A Delsarte–Yudin test of the axes through a Reed–Solomon code of length 4 and dimension 3 over GF(4) as a ground state of exp(−2r²) on ℝP¹¹

N = 64 undirected axes in ℝ¹² act as classical particles. Two at an angle θ have the distance r = sin θ. The energy E sums exp(−2r²) over all 2016 pairs, and E₀ is its minimum. The candidate is the axes through the values of all polynomials of degree below 3 over GF(4) at 4 fixed points, with each symbol replaced by a vertex of a regular tetrahedron centred at 0 and the whole vector normalized.

Bounds are rounded outwards (lower ones down, upper ones up). Unlike other decimals, differences from a bound (also as percentages) use its printed value.

Words that differ in w places have the inner product 1 − (1/3)w. Any 3 symbols determine a word, so inclusion–exclusion counts its partners as 18 at w = 2, 24 at w = 3, 21 at w = 4. For axes these inner products are squared.

With t = cos²θ, a pair has f(t) = exp(2t − 2). The zonal polynomials of ℝP¹¹ are P₁ = (12t − 1)/11, P₂ = (224t² − 84t + 3)/143, P₃ = (384t³ − 288t² + 48t − 1)/143, … Decimals are calculated from unrounded values, and then rounded.
t | partners n | f | P₁ | P₂ | P₃
0 | 24 | 0.135335 | −1/11 | 3/143 | −1/143
1/9 | 39 | 0.169013 | 1/33 | −289/11583 | 317/34749
So E/N = ½ Σ n f = 4.9198. The candidate's structure factors S_k = 1 + Σ n P_k are S₁ = 0, S₂ = 2048/3861, S₃ = 13760/11583, so it's a 1-design. Any configuration's S_k are sums of squares, and for h = Σ c_k P_k,
2E/N = 64c₀ − h(1) + Σ n (f − h) + Σ_(k≥1) c_k S_k.
A bound needs h ≤ f and c₁, c₂, … ≥ 0.

Interpolating f at its own 0, 1/9, 1/9 gives Newton coefficients 0.135335, 0.303102, 0.314319, and h = 0.163296 + 0.353877 P₁ + 0.200659 P₂. It proves E₀/N ≥ 4.8665, and misses the candidate by (c₂S₂)/2 ≈ 0.053.

With S₁ = 0 the 63 partners have the mean t = 13/189, so Jensen's inequality suggests a tangent nearby. At t = 1/15, f = 0.154638 and f′ = 0.309277, so the tangent is h = 0.159793 + 0.283503 P₁. The slack f − h = (t − 1/15)² f⁽²⁾(ξ)/2 is nonnegative, like every derivative of f. Hence E₀/N ≥ (64c₀ − h(1))/2 ≈ (64 × 0.159793 − 0.443296)/2, and
4.8917 ≤ E₀/N ≤ 4.9198.

These bounds differ by 0.0281, which is 11% of the 0.245 saved over random positions. Of the slack, 56.3% comes from t = 0 and 43.7% from t = 1/9. The candidate is not a ground state: numerical descent reaches a verified E/N ≤ 4.9010, which is below the candidate's E/N by 0.0188, or 67% of the gap. So 4.8917 ≤ E₀/N ≤ 4.9010.